Frustrating spins 1/2 and 1 on an 11-site fragment of the face-centred cubic lattice

Sites 1, 2, 4, 8, 9, 11 have spin s = 1/2; sites 3, 5, 6, 7, 10 have spin s = 1. H = Σ J Sᵢ·Sⱼ over 22 bonds:
J = 3 on 2–3, 2–5, 2–6, 4–6, 6–9, 6–11, 7–11, 10–11
J = 1 on 1–4, 3–4, 4–7, 5–9, 8–9, 9–10
J = x on 3–5, 3–6, 3–7, 5–6, 5–10, 6–7, 6–10, 7–10
As x rises from 0, bound the first point x* at which the ground state's total spin changes.

Bounds are rounded outwards (lower ones down, upper ones up), and the intercepts and slopes of the states' lines are rounded up. Percentages come from the printed bounds.

Write H = A + xB. For x ≤ 0, Lieb–Mattis applies to the sublattices {1,3,5,6,7,8,10} and {2,4,9,11}, of spins 2×1/2 + 5×1 = 6 and 4×1/2 = 2, so S = 4. Let E be the lowest energy with S = 4, and F that of the other 8 sectors. Certified diagonalization (0.4 s) gives, at x = 0:
S | multiplets | energy ≥ | slope ⟨B⟩ ≤
0 | 250 | −16.391 | 1.416
1 | 628 | −17.188 | 4.027
2 | 730 | −18.097 | 7.208
3 | 587 | −18.567 | 7.304
4 | 350 | −18.955 | 7.361
5 | 155 | −14.137 | 7.134
6 | 49 | −7.428 | 7.371
7 | 10 | 2.462 | 7.390
The one sector left out has energy ≥ 14.499.

Split B into solvable pieces, with S(…) summing spins:
  0.5 S(3,10)·S(5,7) ≥ −0.5×2×(2 + 1) = −3
  0.25 S(3,5,6)² ≥ 0; likewise S(6,7,10)²
  0.25 S(3,6,7)² ≥ 0; likewise S(5,6,10)²
Pairs in several pieces get their full J: 2×0.5 = 1 on 3–5, 3–6, 3–7 (and pairs equivalent by symmetry). Subtract the squares' s(s+1) terms, 3×2 = 6. So B ≥ −3 − 6 = −9. By Weyl, F ≥ −18.567 − 9x while E's state at x = 0 gives E ≤ −18.954 + 7.361x, so x* ≥ 0.387/16.361 ≥ 0.0236.

E and F are concave, so they lie above their chords and below their states' lines ⟨A⟩ + x⟨B⟩. The spin holds while one of E's lines is under F's chords, and has changed once one of F's lines is under E's chords. A coarse scan first finds the spin changed at x = 0.5, so start there.
x = 0.5: E ≥ −15.378 with line −18.807 + 6.86x, and F ≥ −16.532 (S = 1) with line −15.994 − 1.075x.
  −18.954 + 7.361x minus F's chord is −0.387 at 0 and 1.2585 at 0.5, so x* ≥ 0.5×0.387/1.6455 ≥ 0.11.
  −15.994 − 1.075x minus E's chord is 2.961 at 0 and −1.1535 at 0.5, so x* ≤ 0.5×2.961/4.1145 ≤ 0.36.
x = 0.2: E ≥ −17.497 with line −18.94 + 7.22x, and F ≥ −17.161 (S = 3) with line −17.976 + 4.081x.
  [0, 0.2] is safe: at worst, at 0.2, −17.496 < −17.161.
  −18.94 + 7.22x minus F's chord is −0.335 at 0.2 and 1.202 at 0.5, so x* ≥ 0.2 + 0.3×0.335/1.537 ≥ 0.265.
  −17.976 + 4.081x minus E's chord is 0.3372 at 0.2 and −0.5575 at 0.5, so x* ≤ 0.2 + 0.3×0.3372/0.8947 ≤ 0.314.
x = 0.35: E ≥ −16.424 with line −18.898 + 7.072x, and F ≥ −16.559 (S = 3) with line −17.934 + 3.931x.
  −18.898 + 7.072x minus F's chord is −0.3226 at 0.2 and 0.1362 at 0.35, so x* ≥ 0.2 + 0.15×0.3226/0.4588 ≥ 0.3054.
  −17.934 + 3.931x minus E's chord is 0.3492 at 0.2 and −0.13415 at 0.35, so x* ≤ 0.2 + 0.15×0.3492/0.48335 ≤ 0.3084.
x = 0.307: E ≥ −16.7289 with line −18.9142 + 7.1188x, and F ≥ −16.7291 (S = 3) with line −17.9504 + 3.9786x.
  −18.9142 + 7.1188x minus F's chord is −0.32944 at 0.2 and 0.0003716 at 0.307, so x* ≥ 0.2 + 0.107×0.32944/0.3298116 ≥ 0.3068.
  −17.9504 + 3.9786x minus E's chord is 0.34232 at 0.2 and −0.0000698 at 0.307, so x* ≤ 0.2 + 0.107×0.34232/0.3423898 ≤ 0.3070.

So 0.3068 ≤ x* ≤ 0.3070. The width is 0.065% of the lower end, and Weyl's bound reached 7.7% of that end. To first order in x, S = 0 would cross at (−16.391 + 18.955)/(7.361 − 1.416) ≈ 0.431. Classical spins start to cant near 0.333. Further diagonalization finds a ground state with S = 3 at x = 0.308; S = 1 at x = 0.5 and 1; S = 0 at x = 1.5, 2, 3 and 5; S = 1 at x = 10.